Rydberg blockade on a king's graph with vacancies (24 atoms), at detuning Δ = 0

24 atoms sit on a square grid of spacing 1 (dots are empty):
  1  .  .  .  2  3
  4  .  5  .  6  .
  7  .  8  9 10 11
 12  . 13 14  . 15
 16 17 18 19 20  .
  . 21 22  . 23 24
A radius of 1.6 blockades 46 pairs. No such pair may be doubly excited. In units of half the Rabi frequency, H = −Σ σˣᵢ − Δk on the allowed configurations, where k counts excited atoms and Δ = 0. Bound the lowest energy E₀.

Bounds, including those on Hψ/ψ, ⟨k⟩ and the cliques' levels, are rounded outwards (lower ones down, upper ones up). Widths come from the printed bounds.

Keeping the blockade only inside the cliques {1,4}, {2,3,6}, {5,8,9}, {7}, {10,11,15}, {12,16,17}, {13,14,18,19}, {20,23,24}, {21,22} enlarges the space, which can only lower the energy. Each clique is then a superatom whose drive grows as √size, with lowest level −√4 = −2, −√3 > −1.733, −√2 > −1.415 and −√1 = −1, so E₀ ≥ −2 − 5×1.733 − 2×1.415 − 1 = −14.495.

Off-diagonal elements are ≤ 0, so E₀ ≥ min Hψ/ψ for any ψ > 0 (Barta). The N(k) configurations with k excitations leave at most F(k) atoms free to be excited. Take ψ = 0.6ᵏ. Then Hψ/ψ (last column) is lowest for an excited set that leaves the most free:
k | N | such a set | its free atoms | F | −k/0.6 − 0.6F ≥
0 | 1 | {} | {1…24} | 24 | −14.4
1 | 24 | {1} | {2,3,5…24} | 22 | −14.87
2 | 230 | {1,7} | {2,3,5,6,8,9,10,11,13…24} | 20 | −15.34
3 | 1152 | {1,2,7} | {5,8,9,10,11,13…24} | 17 | −15.2
4 | 3297 | {1,2,5,7} | {10,11,13…24} | 14 | −15.07
5 | 5508 | {1,2,5,7,11} | {13,14,16…24} | 11 | −14.94
6 | 5228 | {1,5,7,13,16,22} | {2,3,6,10,11,15,20,23,24} | 9 | −15.4
7 | 2583 | {1,2,5,7,13,16,22} | {10,11,15,20,23,24} | 6 | −15.27
8 | 539 | {1,2,5,7,10,13,16,22} | {20,23,24} | 3 | −15.14
9 | 28 | {1,2,5,7,10,13,16,20,22} | {} | 0 | −15
So this ψ gives E₀ ≥ −15.40. From above, ψ = 0.55ᵏ weights the rows by N×0.3025ᵏ ≈ 1, 7.26, 21.0, 31.9, 27.6, 14.0, 4.01, 0.599, 0.0378, 0.000594. The unrounded weights give ⟨k⟩ ≥ 3.293, so E₀ ≤ −(2/0.55)⟨k⟩ ≤ −11.97.

Now let ψ be any function of k. Barta gives E₀ ≥ −15.15 if every ratio r(k) = ψ(k+1)/ψ(k) has F(k)r(k) ≤ 15.15 − k/r(k−1). Rounding each down:
  r(0) = 15.15/24 → 0.631
  r(1) = (15.15 − 1/0.631)/22 → 0.616
  r(2) = (15.15 − 2/0.616)/20 → 0.595
  r(3) = (15.15 − 3/0.595)/17 → 0.594
  r(4) = (15.15 − 4/0.594)/14 → 0.601
  r(5) = (15.15 − 5/0.601)/11 → 0.62
  r(6) = (15.15 − 6/0.62)/9 → 0.608
  r(7) = (15.15 − 7/0.608)/6 → 0.606
  r(8) = (15.15 − 8/0.606)/3 → 0.649
and finally 15.15 − 9/0.649 ≈ 1.3 ≥ 0. This is a tridiagonal eigenproblem with squared off-diagonals (k+1)F(k) = 24, 44, 60, 68, 70, 66, 63, 48, 27. Rayleigh's upper bound replaces F(k) by its mean (k+1)N(k+1)/N(k), giving 24, 2²×230/24 ≈ 38.3, 3²×1152/230 ≈ 45.1, 4²×3297/1152 ≈ 45.8, 5²×5508/3297 ≈ 41.8, 6²×5228/5508 ≈ 34.2, 7²×2583/5228 ≈ 24.2, 8²×539/2583 ≈ 13.4, 9²×28/539 ≈ 4.21.

Barta's and Rayleigh's bounds, each optimized separately, with parameters counted after symmetry and widths relative to the 12.3276 that driving provably gains:
  ψ(k), from the two tridiagonal eigenvalues (9 parameters): [−15.1412, −11.9946], 26%
  a factor per excited atom (23 parameters, 0.5 s): [−13.9686, −12.2844], 14%
  × a function of k (31 parameters, 0.5 s): [−13.6253, −12.2890], 11%
  × a factor per free atom (50 parameters, 3 s): [−12.5346, −12.3251], 1.7%
  × pair factors at distance 2 in the blockade graph (98 parameters, 38 s): [−12.4532, −12.3258], 1.0%
  eigenvector (all 18,590 configurations): [−12.3277, −12.3276]

Elsewhere ψ(k) gives [−5.38, −4.86] at Δ = −4, [−26.85, −21.66] at Δ = 2 and [−181.35, −180.21] at Δ = 20. For large Δ the ends approach −9Δ − 27/Δ and −9Δ − 4.21/Δ.